CH₂⁷⁺ as an obtuse triangle, lowest π state: a two-sided bound from Temple's inequality, with the next level bounded by Sturmians

An electron moves around these fixed nuclei, with positions (x, y, z) in bohr:
  1: charge 6 at (−0.002, 0, 0)
  2: charge 1 at (0.167, 0.363, 0)
  3: charge 1 at (0.209, −0.453, 0)
E is the lowest level that is odd in z. In atomic units, without the constant repulsion between the nuclei, H = −∇²/2 + V, where V is the sum over the nuclei of −(charge)/(distance from the nucleus). The lowest such state is χ = z times a positive function, as it has no nodes beyond those that its symmetry forces. Since ∇²χ = 0, ∇²(χf) = χΔf, where Δf = ∇²f + 2∇χ·∇f/χ.
A variational calculation with many Gaussians gives E ≈ −7.170 (computed). It guides the search, but the proof does not rely on it. The task is to bound E from both sides, without a basis set. Proved bounds are rounded outwards at each step, and the window comes from the printed bounds.

Let E₁ be the next level among states that are odd in z, as the lowest one is. On these states (H − E)(H − E₁) ≥ 0, as no level lies between. For a trial state with mean ⟨H⟩ < E₁ and variance σ² = ⟨H²⟩ − ⟨H⟩², that gives
  ⟨H⟩ − σ²/(E₁ − ⟨H⟩) ≤ E ≤ ⟨H⟩ (Temple's inequality).
E₁ may be replaced by a proved lower bound that is still above ⟨H⟩, but not by a variational estimate, which is too high. So first bound E₁ from below.

Let T = (k² − ∇²)/2. By the Birman–Schwinger principle, H has as many levels below −k²/2 as −kT⁻¹V has eigenvalues above k. For one nucleus of charge Z, that operator's eigenvalues are Z/n, and its eigenfunctions are the Sturmians of shell n, which are hydrogen-like orbitals that all have the exponent k. Keep the shells n ≤ N on each nucleus, and raise its other eigenvalues to Z/(N + 1). In the inner product ⟨f|T|g⟩, that gives
  −kT⁻¹V ≤ C + F,
where the number C is the sum of Z/(N + 1) over the nuclei, and F is the sum of Z(1/n − 1/(N + 1)) times the projection on each shell that is kept. F has finite rank, so its eigenvalues are those of a small matrix of the Sturmians' overlaps. These are polynomials times exponentials, such as (1 + kR) exp(−kR) for two 1s Sturmians a distance R apart. If C plus F's second largest eigenvalue on these states is at most k, then E₁ ≥ −k²/2. Each step tries one more shell on each group of nuclei, up to N = 3, and keeps the best if it gains enough. Here are the smallest such k, rounded up, as shells are added, where N is listed for the groups of nuclei {1}, {2} and {3}:
  N | size of the matrix | C | k | F's two largest eigenvalues | −k²/2, rounded down
  2, 2, 2 | 3 | 2.667 | 2.75 | 1.219, 0.081 | −3.8
One more step, not shown, raises the bound by less than 5% of its distance from the computed E, so it is not kept. At k = 2.75, the condition was verified in interval arithmetic, which proves E₁ ≥ −3.8.

Terms that are alike share a coefficient, and are written as sums:
  Σ is over all the nuclei
  Σ_K is over the pair (1, 2), 0.40 apart
  Σ_L is over the pair (1, 3), 0.50 apart
  Σ_M is over the pair (2, 3), 0.82 apart
Inside a sum, a is the electron's distance from the first nucleus and b from the second. So |∇a| = 1 and Δa = 4/a, and c = ∇a·∇b is the cosine of the angle between the directions to the two nuclei. Also r² = x² + y² + z².

Now take ψ = χP, with P a combination of Slater-like functions, so that Hψ = χ(VP − ΔP/2). The variance is the mean square of Hψ/ψ − ⟨H⟩, the deviation of the local energy. The tables of regions show where that is large, but do not steer the search. Each round scans a fixed list of functions, with exponents and constants sized from the variational calculation, skipping any that are nearly combinations of those in use. Of the candidates that do not raise ⟨H⟩ too far, it keeps the one that gives the least σ². The others shown are sampled afterwards, favouring a low σ² or ⟨H⟩ but leaving out near-ties with the one kept. These rounds are only computed, and the last state is then treated rigorously.

Using the computed E, draw an exponent at random near 0.9√(−2E), and round it. Start with equal orbitals on all the nuclei, P = Σ(exp(−3.2a)).
Then ⟨H⟩ ≈ −6.71 and σ² ≈ 5.4. Temple's correction is about 5.4/2.9 ≈ 1.9.

Round 1. The variance comes from these regions:
  region | probability | share of σ² | mean deviation there
  within 0.1 of nucleus 1 | under 0.5% | 2% | −23
  within 0.1 of nucleus 2 | under 0.5% | 3% | 33
  within 0.1 of nucleus 3 | under 0.5% | 4% | 39
  in between | 80% | 89% | −0.1
  over 1 from every nucleus | 20% | 2% | 0.5
Some of the candidates have these Laplacians:
  f = Σ_L(exp(−3.2b)/(2 + a)), Δf = Σ_L((−12.8/(b(2 + a)) + 10.24/(2 + a) − 4/(a(2 + a)²) + 6.4c/(2 + a)² + 2/(2 + a)³) exp(−3.2b)).
  f = Σ_L(exp(−3.2a)/(2 + b)), Δf = Σ_L((−12.8/(a(2 + b)) + 10.24/(2 + b) − 4/(b(2 + b)²) + 6.4c/(2 + b)² + 2/(2 + b)³) exp(−3.2a)).
  f = z² exp(−3.2√(0.3 + r²))/(0.3 + r²), Δf = (6/(0.3 + r²) − 28.8z²/((0.3 + r²)√(0.3 + r²)) − 18z²/(0.3 + r²)² + 10.24r²z²/(0.3 + r²)² + 16r²z²/((0.3 + r²)²√(0.3 + r²)) + 8r²z²/(0.3 + r²)³) exp(−3.2√(0.3 + r²)).
  f = Σ_K(exp(−2.56a − 0.64b)), Δf = Σ_K((−10.24/a − 2.56/b + 0.4096(17 + 8c)) exp(−2.56a − 0.64b)).
With the coefficients that minimize σ² for each of the 90 candidates, the results include:
  function | its coefficient | ⟨H⟩ | σ²
  Σ_L(exp(−3.2b)/(2 + a)) | −1.7 | −6.736 | 4.35
  Σ_L(exp(−3.2a)/(2 + b)) | 57 | −7.141 | 0.255
  z² exp(−3.2√(0.3 + r²))/(0.3 + r²) | 2.4 | −6.676 | 4.69
  Σ_K(exp(−2.56a − 0.64b)) | −320 | −7.028 | 0.878
Keep Σ_L(exp(−3.2a)/(2 + b)). Rounded, P = Σ(exp(−3.2a)) + 60 Σ_L(exp(−3.2a)/(2 + b)).
Then ⟨H⟩ ≈ −7.141 and σ² ≈ 0.26. Temple's correction is about 0.26/3.3 ≈ 0.079.

Round 2. The variance comes from these regions:
  region | probability | share of σ² | mean deviation there
  within 0.1 of nucleus 1 | under 0.5% | 2% | 2.3
  within 0.1 of nucleus 2 | under 0.5% | 1% | −3.9
  within 0.1 of nucleus 3 | under 0.5% | 1% | 7
  in between | 86% | 87% | −0.1
  over 1 from every nucleus | 14% | 9% | 0.39
Some of the candidates have these Laplacians:
  f = Σ_K(exp(−3.2b)/(2 + a)), Δf = Σ_K((−12.8/(b(2 + a)) + 10.24/(2 + a) − 4/(a(2 + a)²) + 6.4c/(2 + a)² + 2/(2 + a)³) exp(−3.2b)).
  f = Σ_K(exp(−3.2a − 1.6b)), Δf = Σ_K((−12.8/a − 6.4/b + 2.56(5 + 4c)) exp(−3.2a − 1.6b)).
  f = y² exp(−6√(0.3 + r²)), Δf = (2 + 36r²y²/(0.3 + r²) + 6r²y²/((0.3 + r²)√(0.3 + r²)) − 54y²/√(0.3 + r²)) exp(−6√(0.3 + r²)).
  f = x exp(−6√(0.3 + r²)), Δf = (36r²x/(0.3 + r²) + 6r²x/((0.3 + r²)√(0.3 + r²)) − 42x/√(0.3 + r²)) exp(−6√(0.3 + r²)).
  f = Σ_M(exp(−3.2a)/(0.5 + b)), Δf = Σ_M((−12.8/(a(0.5 + b)) + 10.24/(0.5 + b) − 4/(b(0.5 + b)²) + 6.4c/(0.5 + b)² + 2/(0.5 + b)³) exp(−3.2a)).
With the coefficients that minimize σ² for each of the 89 candidates, the results include:
  function | its coefficient | ⟨H⟩ | σ²
  Σ_K(exp(−3.2b)/(2 + a)) | −37 | −7.160 | 0.131
  Σ_K(exp(−3.2a − 1.6b)) | 8.3 | −7.161 | 0.109
  y² exp(−6√(0.3 + r²)) | −29 | −7.141 | 0.252
  x exp(−6√(0.3 + r²)) | 18 | −7.142 | 0.251
  Σ_M(exp(−3.2a)/(0.5 + b)) | −13 | −7.162 | 0.129
Keep Σ_K(exp(−3.2a − 1.6b)). Rounded, P = Σ(exp(−3.2a)) + 60 Σ_L(exp(−3.2a)/(2 + b)) + 8 Σ_K(exp(−3.2a − 1.6b)).
Then ⟨H⟩ ≈ −7.161 and σ² ≈ 0.11. Temple's correction is about 0.11/3.4 ≈ 0.032.

Round 3. The variance comes from these regions:
  region | probability | share of σ² | mean deviation there
  within 0.1 of nucleus 1 | under 0.5% | 7% | 3.2
  within 0.1 of nucleus 2 | under 0.5% | 1% | 3.0
  within 0.1 of nucleus 3 | under 0.5% | 2% | 5
  in between | 88% | 78% | −0.04
  over 1 from every nucleus | 12% | 12% | 0.27
Some of the candidates have these Laplacians:
  f = z² exp(−3.2√(1 + r²))/(1 + r²), Δf = (6/(1 + r²) − 28.8z²/((1 + r²)√(1 + r²)) − 18z²/(1 + r²)² + 10.24r²z²/(1 + r²)² + 16r²z²/((1 + r²)²√(1 + r²)) + 8r²z²/(1 + r²)³) exp(−3.2√(1 + r²)).
  f = exp(−6√(1 + r²)), Δf = (36r²/(1 + r²) + 6r²/((1 + r²)√(1 + r²)) − 30/√(1 + r²)) exp(−6√(1 + r²)).
  f = y exp(−6√(0.3 + r²)), Δf = (36r²y/(0.3 + r²) + 6r²y/((0.3 + r²)√(0.3 + r²)) − 42y/√(0.3 + r²)) exp(−6√(0.3 + r²)).
With the coefficients that minimize σ² for each of the 88 candidates, the results include:
  function | its coefficient | ⟨H⟩ | σ²
  z² exp(−3.2√(1 + r²))/(1 + r²) | no gain (meaning under about 1%)
  exp(−6√(1 + r²)) | 1300 | −7.1679 | 0.0204
  y exp(−6√(0.3 + r²)) | 67 | −7.1639 | 0.0835
Keep exp(−6√(1 + r²)). Rounded, P = Σ(exp(−3.2a)) + 110 Σ_L(exp(−3.2a)/(2 + b)) + 22 Σ_K(exp(−3.2a − 1.6b)) + 1300 exp(−6√(1 + r²)).
Then ⟨H⟩ ≈ −7.1681 and σ² ≈ 0.021. Temple's correction is about 0.021/3.4 ≈ 0.0062.
One more round finds a smaller σ², but it is below the search's preset floor on σ², so that state is not kept, and the search stops.

For the last state kept, integration with interval arithmetic on boxes, with separate bounds at the nuclei and far away, gives −7.16859 ≤ ⟨H⟩ ≤ −7.16755 and σ² ≤ 0.0211. Temple's correction is at most 0.0211/3.36 ≤ 0.00628, which proves −7.17487 ≤ E ≤ −7.16755, a window of 0.0073.